A spin-1 Coulomb problem with Rashba coupling, in a Zeeman field

In effective atomic units, H = ½p² + 0.2(S_xp_y − S_yp_x) − 0.2S_z − 1/r, with spin-1 matrices S. Enclose E, the lowest level with J_z = L_z + S_z = −1 and odd parity in z, in the 3D continuum.

Bounds are rounded outwards (lower ones down, upper ones up). Gaps and percentages come from the printed numbers.

Without the attraction, H₀ has the lowest band ½p² − √((0.2p_y)² + (0.2p_x)² + 0.2²). At its minimum the spin lies along the field, and the energy is E₀ = −0.2.

Absorbing the coupling into a matrix gauge field costs at most (0.04 + 0.04)/2, so the diamagnetic inequality in z > 0 gives E ≥ −0.125 − 0.04 − 0.2 = −0.365. Giving 0.41p² to the attraction puts its lowest level in this sector, n = 2, at −0.125/0.82. Then the band of H₀ − 0.41p² starts at −0.2²/0.36 − 0.18·0.2²/0.08 = −181/900. Together, E ≥ −0.35356. From above, the trial function r e^(−λr) with nℓ, m, spin = 2p, 0, −1 has ⟨H⟩ = 0.5λ² − 0.5λ + 0.2, and λ = 0.5 gives E ≤ 0.075.

To prove E ≥ ε, show that H − ε has no negative eigenvalue. For a share t of the kinetic energy, write H − ε = [t(p² + λ²)/2 − 1/r] + W. The bracket is diagonal in the Sturmians, which are Coulomb functions with the common exponent λ and ⟨1/r⟩ = 1. Its entries are tλn − 1, with n = radial nodes + ℓ + 1, so only the first few are negative. If W ≥ 0, then W ≥ WP(PWP)⁻¹PW for any projector P (Aronszajn), and with P on a few Sturmians that leaves a finite matrix. For one function φ, with w = ⟨s, Wφ⟩ on each Sturmian s, the determinant changes sign, so that one negative eigenvalue is lifted, if ⟨φ, Wφ⟩ + Σw²/(tλn − 1) < 0. Sturmians left out of a table have w = 0.

Take t = 0.8, λ = 0.45 and ε = −0.282. Then the band of H₀ − 0.4p² starts at −0.2. That is at least ε + tλ²/2 = −0.201, so W ≥ 0. For the single Sturmian φ with nℓ, m, spin = 2p, 0, −1,
  Wφ = [0.18/r + 0.18075 + 0.2(S_xp_y − S_yp_x) − 0.2S_z]φ.
The table has each operator's element between s and φ at λ = 1. By scaling, w is their sum with the weights 0.18075/0.45 ≈ 0.40167, 0.2 and −0.2/0.45 ≈ −0.44444, plus 0.18 for s = φ.
s (nℓ, m, spin) | overlap | S_xp_y − S_yp_x | S_z | w | tλn − 1 | w²/(tλn − 1)
2p, 0, −1 | 2 | 0 | −2 | 1.872 | −0.28 | −12.52
3p, 0, −1 | −1 | 0 | 1 | −0.8461 | 0.08 | 8.949
3d, −1, 0 | 0 | −1 | 0 | −0.2000 | 0.08 | 0.5000
The last column and ⟨φ, Wφ⟩ = 1.872 add up to −1.2 < 0. That lifts the bracket's only negative entry, so E ≥ −0.282.

Now P takes all Sturmians with n ≤ N. The upper bound is Rayleigh–Ritz's in the same shells, with its own λ, and both are checked in interval arithmetic.
N | functions | λ | t | lower | upper | gap/binding | seconds, given λ
2 | 1 | 0.45 | 0.8 | −0.282 | 0.08 | 9.9 | 0.009
3 | 3 | 0.35 | 0.8 | −0.250 | −0.06 | 5.2 | 0.009
4 | 7 | 0.3 | 0.826 | −0.2393 | −0.23580 | 0.095 | 0.01
6 | 19 | 0.3 | 0.81 | −0.236725 | −0.236689 | 9.8e-4 | 0.01
8 | 37 | 0.3 | 0.8 | −0.23670245 | −0.23670148 | 2.6e-5 | 0.01
11 | 75 | 0.4 | 0.45 | −0.23670181145 | −0.23670181103 | 1.1e-8 | 0.01
The binding energy obeys 0.03670181103 ≤ E₀ − E ≤ 0.03670181145, and relative gaps use its lower end. The earlier lower bounds fall short of the best upper one by 350% (diamagnetic inequality), 318% (shared kinetic energy) and 123% (one-function projection).

Perturbation theory from −1/8 adds 0.2 at first order, and −0.02 (ℓ = 2) at second order. Its total, 0.055, is above the best upper bound by 795% of the binding energy.

Keeping only the lowest angular momenta, at N = 8 and the same λ, with t searched afresh:
max ℓ | its weight in ψ at N = 11 (uncertified) | lower | upper
1 | 3.3e-4 | none found | 0.0751
2 | 0.0301 | −0.245 | −0.06
3 | 0.9623 | −0.2392 | −0.23589
4 | 0.0041 | −0.236755 | −0.236605
5 | 0.0031 | −0.2367091 | −0.2366971

The best Ritz function's moments (uncertified), with the first trial's in brackets, are ⟨1/r⟩ ≈ 0.0747 (0.250), ⟨r⟩ ≈ 15.2 (5.00), ⟨S_xp_y − S_yp_x⟩ ≈ −0.0642 (0) and ⟨S_z⟩ ≈ 0.965 (−1.00).

Varying a factor on the coupling, which leaves E₀ the same:
factor | binding at least | at most
0.3 | 0.031670 | 0.031671
0.7 | 0.033695 | 0.033696
1 | 0.036701 | 0.036702
1.4 | 0.043965 | 0.043969

The sector's lowest level of H + gS_z is concave in g, and its slope is the mean ⟨S_z⟩. So the chords between lower bounds at ±g and E ≤ −0.23670181103 enclose that mean.
g | lower at g | lower at −g | mean ≥ | ≤
0.06 | −0.18010162184 | −0.29517394244 | 0.943 | 0.975
0.006 | −0.23092164412 | −0.24249816049 | 0.9633 | 0.9661
0.0006 | −0.23612303634 | −0.23728074816 | 0.96462 | 0.96490